Ising model on the square lattice, with J₁, J₂, W and h

The infinite square lattice consists of the integer points (x, y), with metric R² = x² + y². Each site has a spin σ = ±1, and H = Σ J σᵢσⱼ + Σ W σᵢσⱼσₖ − Σ h σᵢ, counting each pair once, with couplings labelled by symmetry class. W acts on every image of the triangle (0,0), (1,0), (2,1) (8 per site).

class | R² | example | pairs per site
1 | 1 | (0,0) to (1,0) | 2
2 | 2 | (0,0) to (1,1) | 2

Bound the ground-state energy per site, E₀, for (J₁, J₂, W, h) = (5, 1, 3, 3), (−5, 3, 1, 5), (3, 1, −1, 3), (4, −2, −1, 3) and (4, 2, 1, 2).

With spatial averages M = ⟨σ⟩, C = ⟨σᵢσⱼ⟩ and T = ⟨σᵢσⱼσₖ⟩, the energy per site is E = 2J₁C₁ + 2J₂C₂ + 8WT − hM. An inequality that holds in every state of a small cluster can be averaged over all the cluster's symmetry images. That makes it a linear constraint on these moments in any configuration, periodic or not. Below, a, b, c, … are the values on a cluster's sites, in order, and brackets give the classes of their pairs. Each step adds a constraint that the last optimum violates, and minimizes E again. The steps were picked from a wider search, with the final certificate known.

For (5, 1, 3, 3), E = −3M + 10C₁ + 2C₂ + 24T. Term by term, E ≥ −39 at the moments (M, C₁, C₂, T) = (1, −1, −1, −1).
On the pair a (0,0), b (1,0) [in class 1], L₁ = ⟨(1−a)(1−b)⟩ = 1 − 2M + C₁ ≥ 0. It was −2 at the last optimum; now linear programming gives E ≥ −36 at (0, −1, −1, −1).
On the right triangle a (0,0), b (1,0), c (0,1) [ab, ac in class 1; bc in 2], ⟨(a+b+c)²⟩ = 3 + 4C₁ + 2C₂ ≥ 1, as the sum is odd, so L₂ = 1 + 2C₁ + C₂ ≥ 0. It was −2; now E ≥ −32 at (0, −1, 1, −1).
On (0,0), (1,0), (2,1) [bc in class 2; abc in T], ⟨(1−a)(1−b)(1+c) + (1−a)(1+b)(1−c)⟩ = 2 − 2M − 2C₂ + 2T, so L₃ = 1 − M − C₂ + T ≥ 0. It was −1; now E ≥ −29 at (1/3, −1/3, −1/3, −1).
On the square a (0,0), b (1,0), c (0,1), d (1,1) [ab, ac, bd, cd in 1; ad, bc in 2], ⟨(a+b+c+d−1)²⟩ = 5 − 8M + 8C₁ + 4C₂ ≥ 1, so L₄ = 1 − 2M + 2C₁ + C₂ ≥ 0. It was −2/3, but (0, −1/2, 0, −1) still reaches −29.
On (0,0), (1,0), (2,1) [ab in class 1; abc in T], ⟨(1−a)(1−b)(1+c) + (1+a)(1+b)(1+c)⟩ = 2 + 2M + 2C₁ + 2T, so L₅ = 1 + M + C₁ + T ≥ 0. It was −1/2; now E ≥ −27 at (1/5, −1/5, −1/5, −1).
On the parallelogram a (−1,0), b (0,0), c (0,1), d (1,1), add these lines, whose means follow the arrows:
  bc → C₁
  abd + acd → 2T
Over 2⁴ states the least sum is −1, so L₆ = 1 + C₁ + 2T ≥ 0. It was −6/5; now E ≥ −19 at (1, 1, −1, −1).
On a (−1,−1), b (0,0), c (1,0), d (0,1), add:
  cd → C₂
  abc + abd → 2T
Over 2⁴ states the least sum is −1, so L₇ = 1 + C₂ + 2T ≥ 0. It was −2; now E ≥ −27/2 at (1/2, 0, 0, −1/2).
The certificate is E + 27/2 = (3/2)L₃ + (3/4)L₄ + (17/2)L₆ + (11/4)L₇, in which no term is negative. From above, a search of periodic cells suggests σ = −1 only at (0,0), with periods (2,0), (0,2) (4-site 2×2 cell). Per cell 4 of 8 and 4 of 8 pairs are antiparallel, which matches the optimum, so E₀ = −27/2.
Relative to the ordering energy (a uniformly random configuration’s energy minus this one’s), 27/2, the gap went 189%, 167%, 137%, 115%, 115%, 100%, 41%, 0, and dropping one constraint reopens it to 11% (L₃), 47% (L₆) or 41% (L₇). Dropping just L₄ costs nothing. For general couplings the multipliers are (8W + 3h − 4J₁ − 4J₂)/6 on L₃, (4J₁ + 4J₂ − 8W + 3h)/12 on L₄, (8J₁ − 4J₂ + 8W − 3h)/6 on L₆ and (4J₂ + 8W + h − 4J₁)/4 on L₇. Varying h alone, the proof holds for 0 ≤ h ≤ 20.

For (−5, 3, 1, 5), E = −5M − 10C₁ + 6C₂ + 8T. With L₁ to L₇, E ≥ −21 at (1, 1, −1, 0).
On (0,0), (1,1) [in class 2], L₈ = ⟨(1−a)(1−b)⟩ = 1 − 2M + C₂ ≥ 0. It was −2; now E ≥ −33/2 at (1/2, 1, 0, −1/2).
On the sites of L₂, (b+c−a)² ≥ 1 gives L₉ = 1 − 2C₁ + C₂ ≥ 0. It was −1; now E ≥ −23/2 at (1/2, 1/2, 0, −1/2).
On the sites of L₅, ⟨(1−a)(1+b)(1−c) + (1+a)(1−b)(1−c)⟩ = 2 − 2M − 2C₁ + 2T, so L₁₀ = 1 − M − C₁ + T ≥ 0. It was −1/2; now E ≥ −29/3 at (1/3, 1/3, −1/3, −1/3).
The certificate is E + 29/3 = (13/6)L₇ + (2/3)L₈ + (19/6)L₉ + (11/3)L₁₀. Take σ = −1 only where y ≡ 0 mod 3 (3-site cell). Per cell 2 of 6 and 4 of 6 pairs are antiparallel, which matches the optimum, so E₀ = −29/3.
Relative to the ordering energy, 29/3, the gap went 117%, 71%, 19%, 0, and dropping one constraint reopens it to 18% (L₇), 3.4% (L₈), 66% (L₉) or 19% (L₁₀). The simpler choice of σ = −1 everywhere has moments (−1, 1, 1, −1), so the certificate's nonzero term is L₈ = 4, and it lies (2/3)·4 = 8/3 above the lower bound.

For (3, 1, −1, 3), E = −3M + 6C₁ + 2C₂ − 8T. With L₁ to L₁₀, E ≥ −12 at (0, −1, 1, 1).
On the sites of L₅, ⟨(1−a)(1−b)(1−c) + (1+a)(1+b)(1−c)⟩ = 2 − 2M + 2C₁ − 2T, so L₁₁ = 1 − M + C₁ − T ≥ 0. It was −1; now E ≥ −10 at (0, 0, −1, 1).
On the sites of L₃, ⟨(1−a)(1−b)(1−c) + (1−a)(1+b)(1+c)⟩ = 2 − 2M + 2C₂ − 2T, so L₁₂ = 1 − M + C₂ − T ≥ 0. It was −1; now E ≥ −29/3 at (−1/3, −1/3, −1/3, 1).
On the sites of L₆, add:
  bc → C₁
  −(abd + acd) → −2T
Over 2⁴ states the least sum is −1, so L₁₃ = 1 + C₁ − 2T ≥ 0. It was −4/3; now E ≥ −28/5 at (0, −1/5, −3/5, 2/5).
On a (0,0), b (2,0), c (0,1), d (1,1), e (1,2), add:
  −(c + d) − 2(b + e) → −6M
  2cd + ac + de → 4C₁
  2bd + ad + ce → 4C₂
  −(ace + ade) − 2(bcd + bde) → −6T
Over 2⁵ states the least sum is −4, so L₁₄ = 2 − 3M + 2C₁ + 2C₂ − 3T ≥ 0. It was −4/5; now E ≥ −36/7 at (0, −3/7, −1/7, 2/7).
On a (0,0), b (1,0), c (2,0), d (0,1), e (1,1), add:
  −(b + e) − 2(a + d) → −6M
  2(ab + ad + be) + bc + de → 8C₁
  2ae + bd + ce → 4C₂
  −(bcd + cde) → −2T
Over 2⁵ states the least sum is −4, so L₁₅ = 2 − 3M + 4C₁ + 2C₂ − T ≥ 0. It was −2/7; now E ≥ −5 at (1/3, −1/3, 1/3, 1/3).
The certificate is E + 5 = 3L₁₃ + (1/2)L₁₄ + (1/2)L₁₅. Take σ = −1 only where x − y ≡ 0 mod 3 (3-site cell). Per cell 4 of 6 and 2 of 6 pairs are antiparallel, which matches the optimum, so E₀ = −5.
Relative to the ordering energy, 5, the gap went 140%, 100%, 93%, 12%, 2.9%, 0, and dropping one constraint reopens it to 88% (L₁₃), 10% (L₁₄) or 2.9% (L₁₅). For general couplings the multipliers are 2h − 6J₂ on L₄, (2J₁ − 8J₂ − 8W + h)/3 on L₁₃, (4J₂ + h − 4J₁ − 8W)/6 on L₁₄ and (4J₁ + 20J₂ + 8W − 7h)/6 on L₁₅. Varying W alone, the proof holds for −11/8 ≤ W ≤ −5/8. Below −11/8 the structure is beaten by σ = +1 everywhere, with moments (1, 1, 1, 1). Above −5/8 it is beaten by σ = −1 only where x + y ≡ 0 mod 2 (2-site √2×√2 cell), with moments (0, −1, 1, 0).

For (4, −2, −1, 3), E = −3M + 8C₁ − 4C₂ − 8T. With L₁ to L₁₅, E ≥ −12 at (0, −1, 1, 0).
The certificate is E + 12 = (3/2)L₁ + 4L₁₃ + (5/2)(1 + C₁) + 4(1 − C₂). Take σ = −1 only where x + y ≡ 0 mod 2 (2-site √2×√2 cell). Per cell 4 of 4 and 0 of 4 pairs are antiparallel, which matches the optimum, so E₀ = −12.
Relative to the ordering energy, 12, dropping one constraint reopens the gap to 42% (L₁₃). Dropping just L₁ costs nothing. As M = −(1/2)L₁ + (1/2)(1 + C₁), any configuration within ε of E₀ has −(1/3)ε ≤ M ≤ (1/5)ε.

For (4, 2, 1, 2), E = −2M + 8C₁ + 4C₂ + 8T. With L₁ to L₁₅, E ≥ −20/3 at (0, −1/3, −1/3, −1/3).
On the sites of L₆, add:
  −(b + c) → −2M
  2bc + ab + cd → 4C₁
  ac + bd → 2C₂
  abd + acd → 2T
Over 2⁴ states the least sum is −2, so L₁₆ = 1 − M + 2C₁ + C₂ + T ≥ 0. It was −1/3; now E ≥ −6 at (−1/3, −1/3, −1/3, −1/3).
On a (0,0), b (1,0), c (2,0), d (0,1), e (1,1), f (2,1), g (1,2), add:
  2(a + c) + d + f − 2e → 4M
  4be + 2(ab + bc + de + ef + eg) + ad + cf → 16C₁
  2(bd + bf) + ae + ce + dg + fg → 8C₂
  2(abf + aef + bcd + cde) + adg + aeg + ceg + cfg → 12T
Over 2⁷ states the least sum is −8, so L₁₇ = 2 + M + 4C₁ + 2C₂ + 3T ≥ 0. It was −4/3; now E ≥ −38/7 at (1/7, −1/7, −1/7, −3/7).
On a (0,−1), b (1,−1), c (−1,0), d (0,0), e (1,0), f (2,0), g (0,1), k (1,1), add:
  a + b + g + k → 4M
  6de + 2(ad + be + dg + ek) → 14C₁
  ac + ae + bd + bf + cg + dk + eg + fk → 8C₂
  2(ag + bk) − 2(ce + df) → 0, in a further class 3, with R² = 4
  4(adk + aek + bdg + beg) + 3(aef + bcd + cdk + efg) + abc + abf + cgk + fgk → 32T
Over 2⁸ states the least sum is −14, so L₁₈ = 7 + 2M + 7C₁ + 4C₂ + 16T ≥ 0. It was −8/7; now E ≥ −46/9 at (1/9, −1/3, 1/9, −1/3).
The certificate is E + 46/9 = (5/18)L₆ + (8/3)L₁₆ + (1/9)L₁₇ + (5/18)L₁₈. Take σ = −1 only at (0,0), (2,0), (1,1), (1,2), with periods (3,0), (0,3) (9-site 3×3 cell). Per cell 12 of 18 and 8 of 18 pairs are antiparallel, which matches the optimum, so E₀ = −46/9.
Relative to the ordering energy, 46/9, the gap went 30%, 17%, 6.2%, 0, and dropping one constraint reopens it to 1.3% (L₆), 7.0% (L₁₆), 1.7% (L₁₇) or 6.2% (L₁₈). As C₂ = 1/9 − (16/9)L₆ + (1/3)L₁₆ − (1/9)L₁₇ + (2/9)L₁₈, any configuration within ε of E₀ has 1/9 − (32/5)ε ≤ C₂ ≤ 1/9 + (4/5)ε.

The searches whose results were kept took 1 s.